Stacking of close-packed layers, with J₁, J₂, J₃, J₄ and K

An infinite stack of close-packed layers has each layer in position A, B or C, unlike the one below. Let σᵢ = +1 if the step to layer i is A→B, B→C or C→A, and −1 otherwise. The energy is the sum over i of w = −J₁σᵢ₋₁σᵢ − J₂σᵢ₋₂σᵢ − J₃σᵢ₋₃σᵢ − J₄σᵢ₋₄σᵢ − Kσᵢ₋₄σᵢ₋₃σᵢ₋₁σᵢ. Bound the least energy per layer, E₀, over all sequences, for (J₁, J₂, J₃, J₄, K) = (3, 2, −1, −1, −2), (−1, −1, −1, −1, −1) and (−2, −3, −2, −2, −1).

Call a layer h if its two neighbours have the same position, and c otherwise. Then σ changes sign exactly at the h layers, so the letters fix every term. A sequence is a walk v → v′ on 8 states, the last three symbols, and w(x) is the cost of appending x. For any function u, u(v′) − u(v) telescopes, so E₀ ≥ min [w + u(v′) − u(v)] over all steps. Any cycle's mean cost is an upper bound, and the best u reaches the minimum mean cycle.

For (3, 2, −1, −1, −2), no step is cheaper than appending c to hcc, so E₀ ≥ −3 − 2 + 1 − 1 − 2 = −7. Howard's policy iteration chooses one step p from each state, at first the cheapest. It keeps the best cycle, reroutes the states that miss it, and solves u(v) = w − (cycle mean) + u(v′) along p. The next round takes the steps of least w + u(v′). The table gives each round's p, after rerouting, and its u.

v | w(c) | w(h) | p₁ | u₁ | p₂ | u₂
ccc | −1 | 1 | c | 0 | h | 0
cch | −1 | 1 | c | −10 | h | −4
chc | −5 | 5 | c | −10 | c | −6
chh | 3 | −3 | h | −16 | h | −8
hcc | −7 | 7 | c | −6 | c | −4
hch | −3 | 3 | c | −12 | c | −6
hhc | −7 | 7 | c | −12 | c | −8
hhh | −3 | 3 | c | −14 | c | −8

Gaps are relative to the full range of the energy per layer, from the minimum to the maximum mean cycle, 22/3.
Round 1: repeating (c) = 3C gives E₀ ≤ −1. The worst step, ccc → cch, gives E₀ ≥ 1 − 10 = −9, a gap of 109%.
Round 2: repeating (hhhccc) = 12H gives E₀ ≤ −3. Take u = u₂. Then no excess Δ = w + u(v′) − u(v) + 3 is negative:

v | u | Δ(c) | Δ(h)
ccc | 0 | 2 | 0
cch | −4 | 0 | 0
chc | −6 | 0 | 8
chh | −8 | 6 | 0
hcc | −4 | 0 | 10
hch | −6 | 0 | 4
hhc | −8 | 0 | 12
hhh | −8 | 0 | 6

Δ vanishes along cch → chc → hcc → ccc → cch, which repeats (ccch), the polytype 8H with layers ABCABACB, so E₀ = (J₃ + 2J₄ − J₁)/2 = −3. Other cycles, such as (ccchhh) = 12H, have no excess either. In all, 8 steps on 7 states lie on such cycles. The largest eigenvalue of their adjacency matrix is the root 1.1510 of x⁶ − x² − 1, whose logarithm, 0.141, is the residual entropy per layer. Now vary J₂ alone. As E₀ is concave, certificates at the crossings and limits (not shown) prove the whole table.

a ground state | E₀ | range
(ch) = 4H | J₂ − 1 | J₂ ≤ −2
(ccch) = 8H | −3 | −2 ≤ J₂ ≤ 2
(ccchhh) = 12H | (−7 − J₂)/3 | 2 ≤ J₂ ≤ 5
(c) = 3C | 1 − J₂ | J₂ ≥ 5

For (−1, −1, −1, −1, −1), no step is cheaper than appending h to ccc, so E₀ ≥ −1 − 1 − 1 − 1 − 1 = −5.

v | w(c) | w(h) | p₁ | u₁ | p₂ | u₂
ccc | 5 | −5 | h | −4 | h | −4
cch | −1 | 1 | c | 0 | c | 0
chc | 1 | −1 | h | 0 | h | 0
chh | 3 | −3 | h | −2 | h | −2
hcc | 1 | −1 | h | 0 | c | −2
hch | −1 | 1 | c | 0 | c | 0
hhc | 1 | −1 | h | 0 | h | 0
hhh | −1 | 1 | c | 0 | c | 0

Gaps are relative to the full range, 6.
Round 1: repeating (hc) = 4H gives E₀ ≤ −1. The worst step, hcc → ccc, gives E₀ ≥ 1 − 4 = −3, a gap of 33%.
Round 2: repeating (hc) = 4H gives E₀ ≤ −1. Take u = u₂. Then no excess Δ = w + u(v′) − u(v) + 1 is negative:

v | u | Δ(c) | Δ(h)
ccc | −4 | 6 | 0
cch | 0 | 0 | 0
chc | 0 | 0 | 0
chh | −2 | 6 | 0
hcc | −2 | 0 | 2
hch | 0 | 0 | 0
hhc | 0 | 0 | 0
hhh | 0 | 0 | 2

Δ vanishes along hch → chc → hch, which repeats (ch), the polytype 4H with layers ABCB, so E₀ = J₂ − J₄ + K = −1. Other cycles, such as (ccch) = 8H, (chhh) = 8H and (ccchhh) = 12H, have no excess either. In all, 12 steps on 8 states lie on such cycles. The largest eigenvalue of their adjacency matrix is the root 1.4656 of x³ − x² − 1, whose logarithm, 0.382, is the residual entropy per layer. Now vary J₃ alone.

a ground state | E₀ | range
(cch) = 6H | (2 + 3J₃)/3 | J₃ ≤ −7/3
(ccch) = 8H | (J₃ − 1)/2 | −7/3 ≤ J₃ ≤ −1
(chhh) = 8H | (−3 − J₃)/2 | −1 ≤ J₃ ≤ 3
(chh) = 9R | −J₃ | J₃ ≥ 3

For (−2, −3, −2, −2, −1), no step is cheaper than appending h to ccc, so E₀ ≥ −2 − 3 − 2 − 2 − 1 = −10.

v | w(c) | w(h) | p₁ | u₁
ccc | 10 | −10 | h | −10
cch | −4 | 4 | c | −2
chc | 2 | −2 | h | 0
chh | 4 | −4 | h | −4
hcc | 4 | −4 | h | −4
hch | −2 | 2 | c | 0
hhc | 4 | −4 | h | −2
hhh | −2 | 2 | c | −2

Round 1: repeating (hc) = 4H gives E₀ ≤ −2. Take u = u₁. Then no excess Δ = w + u(v′) − u(v) + 2 is negative:

v | u | Δ(c) | Δ(h)
ccc | −10 | 12 | 0
cch | −2 | 0 | 4
chc | 0 | 0 | 0
chh | −4 | 8 | 0
hcc | −4 | 0 | 0
hch | 0 | 0 | 0
hhc | −2 | 4 | 0
hhh | −2 | 0 | 4

Δ vanishes along hch → chc → hch, which repeats (ch), the polytype 4H with layers ABCB, so E₀ = J₂ − J₄ + K = −2. Other cycles, such as (cch) = 6H, (ccch) = 8H and (chhh) = 8H, have no excess either. In all, 11 steps on 8 states lie on such cycles. The largest eigenvalue of their adjacency matrix is the root 1.5223 of x⁸ − x⁶ − x⁵ − 2x⁴ + x + 1, whose logarithm, 0.420, is the residual entropy per layer. Now vary J₃ alone.

a ground state | E₀ | range
(cch) = 6H | J₃ | J₃ ≤ −2
(chhh) = 8H | (−6 − J₃)/2 | −2 ≤ J₃ ≤ 10/3
(chh) = 9R | (−4 − 3J₃)/3 | J₃ ≥ 10/3